The hyperfine ground state of a donor with 35 nuclei

A spin 1/2, S₁, has H = Σ A S₁·I (model values, MHz) with 1 × ³¹P (I = 1/2, A = 20), 4 × ²⁹Si (I = 1/2, A = 8), 6 × ²⁹Si (I = 1/2, A = 5) and 24 × ²⁹Si (I = 1/2, A = 4). Bound the lowest energy E₀.

Bounds are rounded outwards (lower ones down, upper ones up), term by term in the sums for δ. Errors come from the printed bounds.

E₀ is at least the sum of the minima of H's parts, and for spins a ≤ b a dot product lies between −a(b+1) and ab. Nucleus by nucleus, E₀ ≥ −20×(1/2)×(1/2 + 1) − 4×8×(1/2)×(1/2 + 1) − 6×5×(1/2)×(1/2 + 1) − 24×4×(1/2)×(1/2 + 1) = −133.5.

Call the groups' total spins S₂ to S₅. A star of bonds has no sign problem, so by Perron–Frobenius the ground state has each at its largest size, K = 1/2 for S₂, 4×1/2 = 2 for S₃, 6×1/2 = 3 for S₄ and 24×1/2 = 12 for S₅. Lieb–Mattis gives its total spin, S = |1/2 + 2 + 3 + 12 − 1/2| = 17. The collinear state gives E₀ ≤ −(1/2)×(20×1/2 + 8×2 + 5×3 + 4×12) = −44.5, and group by group E₀ ≥ −20×(1/2)×(1/2 + 1) − 8×(1/2)×(2 + 1) − 5×(1/2)×(3 + 1) − 4×(1/2)×(12 + 1) = −63.

Slice the couplings into nested layers, each with one coupling to a sum of spins S(…):
  12 S₁·S₂ ≥ −12×(1/2)×(1/2 + 1) = −9
  3 S₁·S(2,3) ≥ −3×(1/2)×(5/2 + 1) = −5.25
  S₁·S(2,3,4) ≥ −1×(1/2)×(11/2 + 1) = −3.25
  4 S₁·S(2,3,4,5) ≥ −4×(1/2)×(35/2 + 1) = −37
So E₀ ≥ −54.5.

For spin 1/2 and A > 0 the ground state has every group up and the central spin down, mixed with single flip-flops. Its energy is −ΣAK/2 − δ, where the secular equation reads δ = Σ A²K/(2ΣAK + 2δ − A). Here 2ΣAK = 178 and A²K = 20²×1/2 = 200, 8²×2 = 128, 5²×3 = 75, 4²×12 = 192. The right side falls with δ, so upper and lower bounds alternate, starting from half the largest A:
  δ ≤ 10 gives δ ≥ 200/178 + 128/190 + 75/193 + 192/194 ≥ 1.123 + 0.673 + 0.388 + 0.989 = 3.173
  δ ≥ 3.173 gives δ ≤ 200/164.346 + 128/176.346 + 75/179.346 + 192/180.346 ≤ 1.217 + 0.726 + 0.419 + 1.065 = 3.427
  δ ≤ 3.427 gives δ ≥ 200/164.854 + 128/176.854 + 75/179.854 + 192/180.854 ≥ 1.2131 + 0.7237 + 0.417 + 1.0616 = 3.4154
  δ ≥ 3.4154 gives δ ≤ 200/164.8308 + 128/176.8308 + 75/179.8308 + 192/180.8308 ≤ 1.2134 + 0.7239 + 0.4171 + 1.0618 = 3.4162
So E₀ ≥ −(178/4 + 3.4162) = −47.9162, and E₀ ≤ −47.9154.

From above, couple spins of sizes a and b to c (a ⊗ b → c), step by step. In a coupled state Sᵢ acts as gᵢS(X) (projection theorem), with g = 1 at first. Joining X to Y adds the energy G times the product S(X)·S(Y), where G = Σ A gᵢgⱼ over the bonds between them:
  Align S(2,3,4,5) to 35/2: g = 1/35 for spin 1/2, 4/35 for spin 2, 6/35 for spin 3 and 24/35 for spin 12.
  S₁ with S(2,3,4,5), 1/2 ⊗ 35/2 → 17: product (306 − 0.75 − 323.75)/2 = −9.25, G = 20×(1/35) + 8×(4/35) + 5×(6/35) + 4×(24/35) = 178/35, energy −3293/70.
So E₀ ≤ −3293/70, with S = 17.

Diagonalizing 5 states certifies −47.9161 ≤ E₀ ≤ −47.9160 MHz. Measured from the upper end, and relative to the 3.416 that it gains below the collinear state, the errors are 2505% for nuclei, 442% for groups, 193% for layers, <0.01% for δ's lower bound on E₀ and 26% for the coupled state. At total Sᶻ = 17, ⟨Sᶻ⟩ ≈ −0.462 for S₁, 0.486 for S₂, 1.992 for S₃, 2.996 for S₄ and 11.989 for S₅, which add up to it apart from rounding.